A one-dimensional mixture of two Bose gases with contact repulsion

Spinless particles fill an infinite line, with ħ = 1, total density 1 and pair potentials λc δ(x − x′). We bound the ground-state energy per particle, E, at λ = 0.05, 0.2, 0.5 and 5.

Species | Density | Mass | c with A | c with B
A (boson) | 0.2 | 1 | 8 | 3
B (boson) | 0.8 | 2 | 3 | 4

Bounds on E and e(γ) are rounded outwards (lower ones down, upper ones up). Gaps come from the printed numbers.

A Lieb–Liniger gas of density n, inverse mass μ and coupling g has the energy density μn³e(γ)/2, with γ = g/(μn). Here e rises from γ at weak coupling to π²/3, and is enclosed from its integral equation, at the unrounded γ. The lowest state of any symmetry is bosonic, so this is a lower bound for any set of species that share μ and g. Split H into such pieces, where the μ's of those that hold a species add to at most its 1/mass, and the g's of those that hold a pair to at most its λc. The pieces' energies add to a lower bound.

λ | Piece | n | μ | g | γ | e(γ) ≥ | Energy
0.05 | AB | 1 | 0.39 | 0.15 | 0.385 | 0.29289 | 0.057114
0.05 | A | 0.2 | 0.61 | 0.25 | 2.05 | 1.0672 | 0.002604
0.05 | B | 0.8 | 0.11 | 0.05 | 0.568 | 0.40708 | 0.011463
So E ≥ 0.07118.
0.2 | AB | 1 | 0.4 | 0.6 | 1.50 | 0.8622 | 0.17244
0.2 | A | 0.2 | 0.6 | 1 | 8.33 | 2.177 | 0.00522
0.2 | B | 0.8 | 0.1 | 0.2 | 2.50 | 1.211 | 0.03100
So E ≥ 0.2086.
0.5 | AB | 1 | 0.42 | 1.5 | 3.57 | 1.491 | 0.3131
0.5 | A | 0.2 | 0.58 | 2.5 | 21.6 | 2.759 | 0.0064
0.5 | B | 0.8 | 0.08 | 0.5 | 7.81 | 2.128 | 0.0436
So E ≥ 0.363.
5 | AB | 1 | 0.5 | 15 | 30.0 | 2.893 | 0.7233
5 | A | 0.2 | 0.5 | 25 | 250 | 3.237 | 0.0065
So E ≥ 0.729. Unused coupling: BB 5.

From above, a group of species shares one Lieb–Liniger wavefunction, with μ averaged over its particles and g over its pairs. Groups that overlap are independent, and add the mean field λc n n′ for each two of their species. Separate domains divide the line; n is then the density inside one, and its energy is weighted by its share.

λ | Group | Domain (share) | n | μ | g | γ | e(γ) ≤ | Energy
0.05 | AB | 1 (1) | 1 | 0.6 | 0.192 | 0.320 | 0.2498 | 0.074940
So E ≤ 0.07494.
0.2 | AB | 1 (1) | 1 | 0.6 | 0.768 | 1.28 | 0.7691 | 0.23073
So E ≤ 0.2308.
0.5 | AB | 1 (1) | 1 | 0.6 | 1.92 | 3.20 | 1.4034 | 0.4210
So E ≤ 0.421.
5 | A | 1 (0.24) | 5/6 | 1 | 40 | 48.0 | 3.033 | 0.2106
5 | B | 2 (0.76) | 20/19 | 0.5 | 20 | 38.0 | 2.971 | 0.6584
So E ≤ 0.869.

Method | λ = 0.05 | λ = 0.2 | λ = 0.5 | λ = 5
E ≥, pieces of one species (0.02 s per λ) | 0.05104 | 0.1430 | 0.237 | 0.402
E ≥, pieces of up to two species (0.02 s) | 0.07118 | 0.2086 | 0.363 | 0.729
E ≤, all independent | 0.07505 | 0.2391 | 0.478 | 2.803
E ≤, one group | 0.07494 | 0.2308 | 0.421 | 0.875
E ≤, all apart | 0.08861 | 0.2635 | 0.462 | 0.869
E ≤, best grouping | 0.07494 | 0.2308 | 0.421 | 0.869
best gap/upper bound | 5.0% | 9.6% | 14% | 16%